# Squares built from the electrons' equations of motion: H₅⁻ as a flat ring with equal angles and spacing 0.85 Å

H₅⁻, as a flat ring with equal angles and spacing 0.85 Å. We keep all 6 electrons, in 5 atom-centred combinations of RHF/cc-pVDZ orbitals. They are 1 = s(H1), 2 = s(H2), 3 = s(H3), 4 = s(H4), 5 = s(H5). Only the Coulomb integrals (pp|qq) are kept, and the mean field of the others is included in h. Off-diagonal elements of h that are smaller than 20 millihartree are dropped.

H = Σ h_pq E_pq + ½ Σ (pq|rs) (E_pq E_rs − δ_qr E_ps), where E_pq = a†_p↑ a_q↑ + a†_p↓ a_q↓. It is defined by these rounded integrals, in units of 10 millihartree, with h_pq = h_qp and (pq|rs) = (qp|rs) = (rs|pq). Any others are zero.
h11 = −202, h22 = −202, h33 = −202, h44 = −202, h55 = −202, h12 = −35, h15 = −35, h23 = −35, h34 = −35, h45 = −35
(11|11) = 79, (11|22) = 46, (11|33) = 32, (11|44) = 32, (11|55) = 46, (22|22) = 79, (22|33) = 46, (22|44) = 32, (22|55) = 32, (33|33) = 79, (33|44) = 46, (33|55) = 32, (44|44) = 79, (44|55) = 46, (55|55) = 79

Proved bounds are rounded outwards, and the gaps between them come from the printed numbers. Means, estimates and other approximate numbers below are rounded one at a time, so a list of them can miss its exact total in the last digit, and one that shows as zero may just be small. The bounds and gains that are used to compare choices come from unrounded coefficients, so a proof with rounded ones can differ from them. Choices that are combined are tuned again together, so their gains do not simply add.

The aim is to bound the lowest energy E of 6 electrons from below, with one pair of squares for each spin orbital. Write a1 = a_1↑, s1↓ = 2 a†_1↓ a_1↓ − 1, z1 = E_11 − 1, T12 = E_12 + E_21 and |A|² = A†A. In these terms,
H = −620 − 6.5 z1 − 6.5 z2 − 6.5 z3 − 6.5 z4 − 6.5 z5 − 35 T12 − 35 T15 − 35 T23 − 35 T34 − 35 T45 + 39.5 z1² + 39.5 z2² + 39.5 z3² + 39.5 z4² + 39.5 z5² + 46 z1 z2 + 32 z1 z3 + 32 z1 z4 + 46 z1 z5 + 46 z2 z3 + 32 z2 z4 + 32 z2 z5 + 46 z3 z4 + 32 z3 z5 + 46 z4 z5

## A trial state

For an upper bound use a Gutzwiller state ψ. Start from the determinant with these molecular orbitals, given as unnormalized combinations of orbitals 1 to 5:
two electrons in each of (−2, 13, 20, 9, −5), (20, 13, −2, −5, 9) and (2, −9, 2, 20, 20)
Expand it in occupations of the original orbitals, and multiply each term by g_p for every doubly occupied p, with g = (0.85, 0.85, 0.85, 0.85, 0.85).
Summing exactly over its determinants gives, after rounding,
⟨z⟩ ≈ (0.20, 0.18, 0.20, 0.21, 0.21), with the variances (0.43, 0.43, 0.43, 0.43, 0.43)
⟨T12⟩ ≈ 1.29, ⟨T15⟩ ≈ 1.29, ⟨T23⟩ ≈ 1.29, ⟨T34⟩ ≈ 1.29, ⟨T45⟩ ≈ 1.26
and E ≤ −789.62.

## The squares

The commutator [a_p, H] is a sum of hops h_pq a_q, plus a_p times the potential of the other electrons. Take an operator of that form, with adjustable coefficients:
B_p = (φ_p + Δ_p s_p↓) a_p + Σ f_pq a_q, with φ_p = v_p + Σ Λ_pq z_q, and both sums over q ≠ p.
If B_p were exactly [a_p, H − μN], and removing an electron from p and adding one to it each cost a sharp energy w, measured from the chemical potential μ, then w a_p + B_p and w a_p† − B_p† would both annihilate the ground state. Scaling w and B_p together only changes the weight of their squares, so our w needn't be that energy. So let G_p be (|w a_p + B_p|² + |w a_p† − B_p†|²)/4w, plus the same with the spins exchanged. Its terms with six fermion operators cancel, and expanding gives
G_p = w/2 + ½ Σ f_pq (1 − Λ_pq/2w) T_pq + Δ_p (2 z_p² − 1) + (1 + Δ_p/w) φ_p z_p + (Σ f_pq² + Δ_p² + φ_p²)/2w ≥ 0.
We allow an f_pq only where h_pq isn't zero. Then f_pq + f_qp ≈ 2 h_pq would pay for a whole hop, though it is usually best to pay for only part. Each Δ_p takes 2 Δ_p z_p² out of the repulsion, and the constant is least when w² ≈ Σ f_pq² + Δ_p² + v_p². Whatever hopping is left over can still be bounded by filling levels, and whatever repulsion is left over can be dropped, so long as it stays positive.

## Using only each orbital's own repulsion

Begin with every Λ = 0. For charges that add up to zero, the repulsion is at least about 12.2 Σ z², so equal Δ could be at most about 6.1. Tuning all the coefficients numerically, and keeping the best of five attempts after rounding, gives
w1 = 16.8, B1 = (−4.6 + 6 s1↓) a1 − 10.9 a2 − 10.9 a5
w2 = 16.8, B2 = (−4.6 + 6 s2↓) a2 − 10.9 a1 − 10.9 a3
w3 = 16.8, B3 = (−4.6 + 6 s3↓) a3 − 10.9 a2 − 10.9 a4
w4 = 16.8, B4 = (−4.6 + 6 s4↓) a4 − 10.9 a3 − 10.9 a5
w5 = 16.8, B5 = (−4.6 + 6 s5↓) a5 − 10.9 a1 − 10.9 a4

Expanded and rounded, without the terms that round to zero, these give
G1 ≈ 11.2 − 6.2 z1 − 5.5 T12 − 5.5 T15 + 12 z1²
G2 ≈ 11.2 − 6.2 z2 − 5.5 T12 − 5.5 T23 + 12 z2²
G3 ≈ 11.2 − 6.2 z3 − 5.5 T23 − 5.5 T34 + 12 z3²
G4 ≈ 11.2 − 6.2 z4 − 5.5 T34 − 5.5 T45 + 12 z4²
G5 ≈ 11.2 − 6.2 z5 − 5.5 T15 − 5.5 T45 + 12 z5²

What the unrounded G leave is
H − Σ G ≈ −675.9 − 0.3 z1 − 0.3 z2 − 0.3 z3 − 0.3 z4 − 0.3 z5 − 24.1 T12 − 24.1 T15 − 24.1 T23 − 24.1 T34 − 24.1 T45 + 27.5 z1² + 27.5 z2² + 27.5 z3² + 27.5 z4² + 27.5 z5² + 46 z1 z2 + 32 z1 z3 + 32 z1 z4 + 46 z1 z5 + 46 z2 z3 + 32 z2 z4 + 32 z2 z5 + 46 z3 z4 + 32 z3 z5 + 46 z4 z5
Exact elimination shows that its quadratic part W(z), before rounding, is nonnegative for charges that add up to zero, so we can drop the square W(z − m), with the tuned centre m = (0.2, 0.2, 0.2, 0.2, 0.2), which has the same sum as z. With the unrounded coefficients, that leaves a constant of at least −906.69 and a matrix of terms in the E_pq whose eigenvalues, rounded down, are −6.26, 27.04, 27.04, 80.93 and 80.93. Filling the lowest gives E ≥ −906.69 − 2·6.26 + 2·27.04 + 2·27.04 = −811.05.

The lower bound is at most 21.43 below the upper bound. Evaluating each nonnegative part in ψ shows where that slack lies.

| part | slack |
| --- | --- |
| G1 | 1.52 |
| G2 | 1.60 |
| G3 | 1.52 |
| G4 | 1.62 |
| G5 | 1.62 |
| the dropped square W(z − m) | 12.07 |
| the one-electron part, above its minimum | 1.47 |
| rounding of the total and of the rows above | 0.01 |

## Adding the other orbitals' charges

The Δ are limited by the patterns of charges on which W nearly vanishes, and it is smallest on about (−0.7, 1.0, −0.9, 0.4, 0.2). These squares make each charge fluctuate, but say nothing about how different charges are correlated, so the bound acts as if they fluctuated together in the cheapest way. A term Λ_pq lets G_p limit the covariance of z_p and z_q, so it should help most where the covariance that the bound assumes is furthest from that in ψ. The table has every pair. The last column is the gain from allowing that pair's two Λ (computed, allowing several squares for each orbital, and not proved).

| pair | covariance that the bound assumes | in ψ | gain |
| --- | --- | --- | --- |
| 1–2 | −0.25 | −0.18 | 0.83 |
| 1–3 | 0.10 | −0.03 | 0.14 |
| 1–4 | 0.10 | −0.04 | 0.14 |
| 1–5 | −0.25 | −0.18 | 0.83 |
| 2–3 | −0.25 | −0.18 | 0.83 |
| 2–4 | 0.10 | −0.04 | 0.14 |
| 2–5 | 0.10 | −0.04 | 0.14 |
| 3–4 | −0.25 | −0.18 | 0.83 |
| 3–5 | 0.10 | −0.04 | 0.14 |
| 4–5 | −0.25 | −0.17 | 0.83 |

A pair can help with others though not alone, so we start from all those in the table, and leave out each in turn, smallest gain first, if 90% of their combined gain remains. With several squares still allowed, all the pairs in the table would together gain about 5.89, and 1–2, 1–5, 2–3, 3–4 and 4–5 alone give 5.89 of that. Tuning again as before, with just one G for each orbital, gives
w1 = 27.8, B1 = (−10 + 11.4 s1↓ + 5.3 z2 + 5.3 z5) a1 − 16.3 a2 − 16.3 a5
w2 = 27.8, B2 = (−10 + 11.4 s2↓ + 5.3 z1 + 5.3 z3) a2 − 16.3 a1 − 16.3 a3
w3 = 27.8, B3 = (−10 + 11.4 s3↓ + 5.3 z2 + 5.3 z4) a3 − 16.3 a2 − 16.3 a4
w4 = 27.8, B4 = (−10 + 11.4 s4↓ + 5.3 z3 + 5.3 z5) a4 − 16.3 a3 − 16.3 a5
w5 = 27.8, B5 = (−10 + 11.4 s5↓ + 5.3 z1 + 5.3 z4) a5 − 16.3 a1 − 16.3 a4

Expanded and rounded, without the terms that round to zero, these give
G1 ≈ 16.2 − 14.1 z1 − 1.9 z2 − 1.9 z5 − 7.4 T12 − 7.4 T15 + 22.8 z1² + 0.5 z2² + 0.5 z5² + 7.5 z1 z2 + 7.5 z1 z5 + z2 z5
G2 ≈ 16.2 − 1.9 z1 − 14.1 z2 − 1.9 z3 − 7.4 T12 − 7.4 T23 + 0.5 z1² + 22.8 z2² + 0.5 z3² + 7.5 z1 z2 + z1 z3 + 7.5 z2 z3
G3 ≈ 16.2 − 1.9 z2 − 14.1 z3 − 1.9 z4 − 7.4 T23 − 7.4 T34 + 0.5 z2² + 22.8 z3² + 0.5 z4² + 7.5 z2 z3 + z2 z4 + 7.5 z3 z4
G4 ≈ 16.2 − 1.9 z3 − 14.1 z4 − 1.9 z5 − 7.4 T34 − 7.4 T45 + 0.5 z3² + 22.8 z4² + 0.5 z5² + 7.5 z3 z4 + z3 z5 + 7.5 z4 z5
G5 ≈ 16.2 − 1.9 z1 − 1.9 z4 − 14.1 z5 − 7.4 T15 − 7.4 T45 + 0.5 z1² + 0.5 z4² + 22.8 z5² + z1 z4 + 7.5 z1 z5 + 7.5 z4 z5

What the unrounded G leave is
H − Σ G ≈ −701 + 11.4 z1 + 11.4 z2 + 11.4 z3 + 11.4 z4 + 11.4 z5 − 20.3 T12 − 20.3 T15 − 20.3 T23 − 20.3 T34 − 20.3 T45 + 15.7 z1² + 15.7 z2² + 15.7 z3² + 15.7 z4² + 15.7 z5² + 31.1 z1 z2 + 31 z1 z3 + 31 z1 z4 + 31.1 z1 z5 + 31.1 z2 z3 + 31 z2 z4 + 31 z2 z5 + 31.1 z3 z4 + 31 z3 z5 + 31.1 z4 z5
Exact elimination shows that its quadratic part W(z), before rounding, is nonnegative for charges that add up to zero, so we can drop the square W(z − m), with the tuned centre m = (0.2, 0.2, 0.2, 0.2, 0.2), which has the same sum as z. With the unrounded coefficients, that leaves a constant of at least −929.05 and a matrix of terms in the E_pq whose eigenvalues, rounded down, are 1.99, 29.98, 29.98, 75.27 and 75.27. Filling the lowest gives E ≥ −929.05 + 2·1.99 + 2·29.98 + 2·29.98 = −805.15.

The lower bound is at most 15.53 below the upper bound. Evaluating each nonnegative part in ψ shows where that slack lies.

| part | slack |
| --- | --- |
| G1 | 2.68 |
| G2 | 2.83 |
| G3 | 2.68 |
| G4 | 2.86 |
| G5 | 2.86 |
| the dropped square W(z − m) | 0.36 |
| the one-electron part, above its minimum | 1.25 |
| rounding of the total and of the rows above | 0.01 |

## Result

So −805.15 ≤ E ≤ −789.62 is proved for this Hamiltonian. The window is 15.53 wide (about 155 millihartree). Diagonalizing in floating point gives E ≈ −790.53, which isn't part of the proof.

# The same method for H₅⁻ as a flat ring with equal angles and spacing 1.55 Å

H₅⁻, as a flat ring with equal angles and spacing 1.55 Å. We keep all 6 electrons, in 5 atom-centred combinations of RHF/cc-pVDZ orbitals. They are 1 = s(H1), 2 = s(H2), 3 = s(H3), 4 = s(H4), 5 = s(H5). Only the Coulomb integrals (pp|qq) are kept, and the mean field of the others is included in h. Off-diagonal elements of h that are smaller than 20 millihartree are dropped.

H = Σ h_pq E_pq + ½ Σ (pq|rs) (E_pq E_rs − δ_qr E_ps), where E_pq = a†_p↑ a_q↑ + a†_p↓ a_q↓. It is defined by these rounded integrals, in units of 10 millihartree, with h_pq = h_qp and (pq|rs) = (qp|rs) = (rs|pq). Any others are zero.
h11 = −155, h22 = −155, h33 = −155, h44 = −155, h55 = −155, h12 = −12, h15 = −12, h23 = −12, h34 = −12, h45 = −12
(11|11) = 66, (11|22) = 32, (11|33) = 20, (11|44) = 20, (11|55) = 32, (22|22) = 66, (22|33) = 32, (22|44) = 20, (22|55) = 20, (33|33) = 66, (33|44) = 32, (33|55) = 20, (44|44) = 66, (44|55) = 32, (55|55) = 66

The aim is to bound the lowest energy E of 6 electrons from below, with one pair of squares for each spin orbital. Write a1 = a_1↑, s1↓ = 2 a†_1↓ a_1↓ − 1, z1 = E_11 − 1, T12 = E_12 + E_21 and |A|² = A†A. In these terms,
H = −515 − 18 z1 − 18 z2 − 18 z3 − 18 z4 − 18 z5 − 12 T12 − 12 T15 − 12 T23 − 12 T34 − 12 T45 + 33 z1² + 33 z2² + 33 z3² + 33 z4² + 33 z5² + 32 z1 z2 + 20 z1 z3 + 20 z1 z4 + 32 z1 z5 + 32 z2 z3 + 20 z2 z4 + 20 z2 z5 + 32 z3 z4 + 20 z3 z5 + 32 z4 z5

## A trial state

For an upper bound use a Gutzwiller state ψ. Start from the determinant with these molecular orbitals, given as unnormalized combinations of orbitals 1 to 5:
two electrons in each of (−1, 16, 20, 6, −7), (20, 11, −3, −3, 11) and (−1, −7, 5, 20, 16)
Expand it in occupations of the original orbitals, and multiply each term by g_p for every doubly occupied p, with g = (0.6, 0.6, 0.6, 0.6, 0.6).
Summing exactly over its determinants gives, after rounding,
⟨z⟩ ≈ (0.21, 0.19, 0.18, 0.22, 0.20), with the variances (0.33, 0.33, 0.33, 0.33, 0.33)
⟨T12⟩ ≈ 1.19, ⟨T15⟩ ≈ 1.17, ⟨T23⟩ ≈ 1.22, ⟨T34⟩ ≈ 1.16, ⟨T45⟩ ≈ 1.21
and E ≤ −556.77.

## Using only each orbital's own repulsion

Begin with every Λ = 0. For charges that add up to zero, the repulsion is at least about 13.29 Σ z², so equal Δ could be at most about 6.6. Tuning all the coefficients numerically, and keeping the best of five attempts after rounding, gives
w1 = 18.4, B1 = (−5 + 6.6 s1↓) a1 − 11.9 a2 − 11.9 a5
w2 = 18.4, B2 = (−5 + 6.6 s2↓) a2 − 11.9 a1 − 11.9 a3
w3 = 18.4, B3 = (−5 + 6.6 s3↓) a3 − 11.9 a2 − 11.9 a4
w4 = 18.4, B4 = (−5 + 6.6 s4↓) a4 − 11.9 a3 − 11.9 a5
w5 = 18.4, B5 = (−5 + 6.6 s5↓) a5 − 11.9 a1 − 11.9 a4

Expanded and rounded, without the terms that round to zero, these give
G1 ≈ 12.2 − 6.8 z1 − 6 T12 − 6 T15 + 13.2 z1²
G2 ≈ 12.2 − 6.8 z2 − 6 T12 − 6 T23 + 13.2 z2²
G3 ≈ 12.2 − 6.8 z3 − 6 T23 − 6 T34 + 13.2 z3²
G4 ≈ 12.2 − 6.8 z4 − 6 T34 − 6 T45 + 13.2 z4²
G5 ≈ 12.2 − 6.8 z5 − 6 T15 − 6 T45 + 13.2 z5²

What the unrounded G leave is
H − Σ G ≈ −575.8 − 11.2 z1 − 11.2 z2 − 11.2 z3 − 11.2 z4 − 11.2 z5 − 0.1 T12 − 0.1 T15 − 0.1 T23 − 0.1 T34 − 0.1 T45 + 19.8 z1² + 19.8 z2² + 19.8 z3² + 19.8 z4² + 19.8 z5² + 32 z1 z2 + 20 z1 z3 + 20 z1 z4 + 32 z1 z5 + 32 z2 z3 + 20 z2 z4 + 20 z2 z5 + 32 z3 z4 + 20 z3 z5 + 32 z4 z5
Exact elimination shows that its quadratic part W(z), before rounding, is nonnegative for charges that add up to zero, so we can drop the square W(z − m), with the tuned centre m = (0.2, 0.2, 0.2, 0.2, 0.2), which has the same sum as z. With the unrounded coefficients, that leaves a constant of at least −677.73 and a matrix of terms in the E_pq whose eigenvalues, rounded down, are 17.31, 17.45, 17.45, 17.67 and 17.67. Filling the lowest gives E ≥ −677.73 + 2·17.31 + 2·17.45 + 2·17.45 = −573.31.

The lower bound is at most 16.54 below the upper bound.

| part | slack |
| --- | --- |
| G1 | 1.67 |
| G2 | 1.42 |
| G3 | 1.61 |
| G4 | 1.56 |
| G5 | 1.54 |
| the dropped square W(z − m) | 8.66 |
| the one-electron part, above its minimum | 0.07 |
| rounding of the total and of the rows above | 0.01 |

## Adding the other orbitals' charges

The Δ are limited by the patterns of charges on which W nearly vanishes, and it is smallest on about (−0.6, 1.0, −1.0, 0.6, 0.0). The table has every pair. The last column is the gain from allowing that pair's two Λ (computed, allowing several squares for each orbital, and not proved).

| pair | covariance that the bound assumes | in ψ | gain |
| --- | --- | --- | --- |
| 1–2 | −0.25 | −0.13 | 0.65 |
| 1–3 | 0.10 | −0.04 | 0.12 |
| 1–4 | 0.10 | −0.04 | 0.12 |
| 1–5 | −0.25 | −0.12 | 0.65 |
| 2–3 | −0.25 | −0.13 | 0.65 |
| 2–4 | 0.10 | −0.04 | 0.12 |
| 2–5 | 0.10 | −0.04 | 0.12 |
| 3–4 | −0.25 | −0.12 | 0.65 |
| 3–5 | 0.10 | −0.04 | 0.12 |
| 4–5 | −0.25 | −0.13 | 0.65 |

A pair can help with others though not alone, so we start from all those in the table, and leave out each in turn, smallest gain first, if 90% of their combined gain remains. With several squares still allowed, all the pairs in the table would together gain about 4.80, and 1–2, 1–5, 2–3, 3–4 and 4–5 alone give 4.80 of that. Tuning again as before, with just one G for each orbital, gives
w1 = 23.3, B1 = (−8.6 + 11.2 s1↓ + 4.3 z2 + 4.3 z5) a1 − 13.2 a2 − 13.2 a5
w2 = 23.3, B2 = (−8.6 + 11.2 s2↓ + 4.3 z1 + 4.3 z3) a2 − 13.2 a1 − 13.2 a3
w3 = 23.3, B3 = (−8.6 + 11.2 s3↓ + 4.3 z2 + 4.3 z4) a3 − 13.2 a2 − 13.2 a4
w4 = 23.3, B4 = (−8.6 + 11.2 s4↓ + 4.3 z3 + 4.3 z5) a4 − 13.2 a3 − 13.2 a5
w5 = 23.3, B5 = (−8.6 + 11.2 s5↓ + 4.3 z1 + 4.3 z4) a5 − 13.2 a1 − 13.2 a4

Expanded and rounded, without the terms that round to zero, these give
G1 ≈ 12.2 − 12.7 z1 − 1.6 z2 − 1.6 z5 − 6 T12 − 6 T15 + 22.4 z1² + 0.4 z2² + 0.4 z5² + 6.4 z1 z2 + 6.4 z1 z5 + 0.8 z2 z5
G2 ≈ 12.2 − 1.6 z1 − 12.7 z2 − 1.6 z3 − 6 T12 − 6 T23 + 0.4 z1² + 22.4 z2² + 0.4 z3² + 6.4 z1 z2 + 0.8 z1 z3 + 6.4 z2 z3
G3 ≈ 12.2 − 1.6 z2 − 12.7 z3 − 1.6 z4 − 6 T23 − 6 T34 + 0.4 z2² + 22.4 z3² + 0.4 z4² + 6.4 z2 z3 + 0.8 z2 z4 + 6.4 z3 z4
G4 ≈ 12.2 − 1.6 z3 − 12.7 z4 − 1.6 z5 − 6 T34 − 6 T45 + 0.4 z3² + 22.4 z4² + 0.4 z5² + 6.4 z3 z4 + 0.8 z3 z5 + 6.4 z4 z5
G5 ≈ 12.2 − 1.6 z1 − 1.6 z4 − 12.7 z5 − 6 T15 − 6 T45 + 0.4 z1² + 0.4 z4² + 22.4 z5² + 0.8 z1 z4 + 6.4 z1 z5 + 6.4 z4 z5

What the unrounded G leave is
H − Σ G ≈ −576 − 2.1 z1 − 2.1 z2 − 2.1 z3 − 2.1 z4 − 2.1 z5 + 9.8 z1² + 9.8 z2² + 9.8 z3² + 9.8 z4² + 9.8 z5² + 19.3 z1 z2 + 19.2 z1 z3 + 19.2 z1 z4 + 19.3 z1 z5 + 19.3 z2 z3 + 19.2 z2 z4 + 19.2 z2 z5 + 19.3 z3 z4 + 19.2 z3 z5 + 19.3 z4 z5
Exact elimination shows that its quadratic part W(z), before rounding, is nonnegative for charges that add up to zero, so we can drop the square W(z − m), with the tuned centre m = (0.2, 0.2, 0.2, 0.2, 0.2), which has the same sum as z. With the unrounded coefficients, that leaves a constant of at least −671.79 and a matrix of terms in the E_pq whose eigenvalues, rounded down, are 17.18, 17.2, 17.2, 17.24 and 17.24. Filling the lowest gives E ≥ −671.79 + 2·17.18 + 2·17.2 + 2·17.2 = −568.63.

The lower bound is at most 11.86 below the upper bound.

| part | slack |
| --- | --- |
| G1 | 2.44 |
| G2 | 2.13 |
| G3 | 2.36 |
| G4 | 2.30 |
| G5 | 2.26 |
| the dropped square W(z − m) | 0.30 |
| the one-electron part, above its minimum | 0.05 |
| rounding of the total and of the rows above | 0.02 |

## Result

So −568.63 ≤ E ≤ −556.77 is proved for this Hamiltonian. The window is 11.86 wide (about 119 millihartree). Diagonalizing in floating point gives E ≈ −558.00, which isn't part of the proof.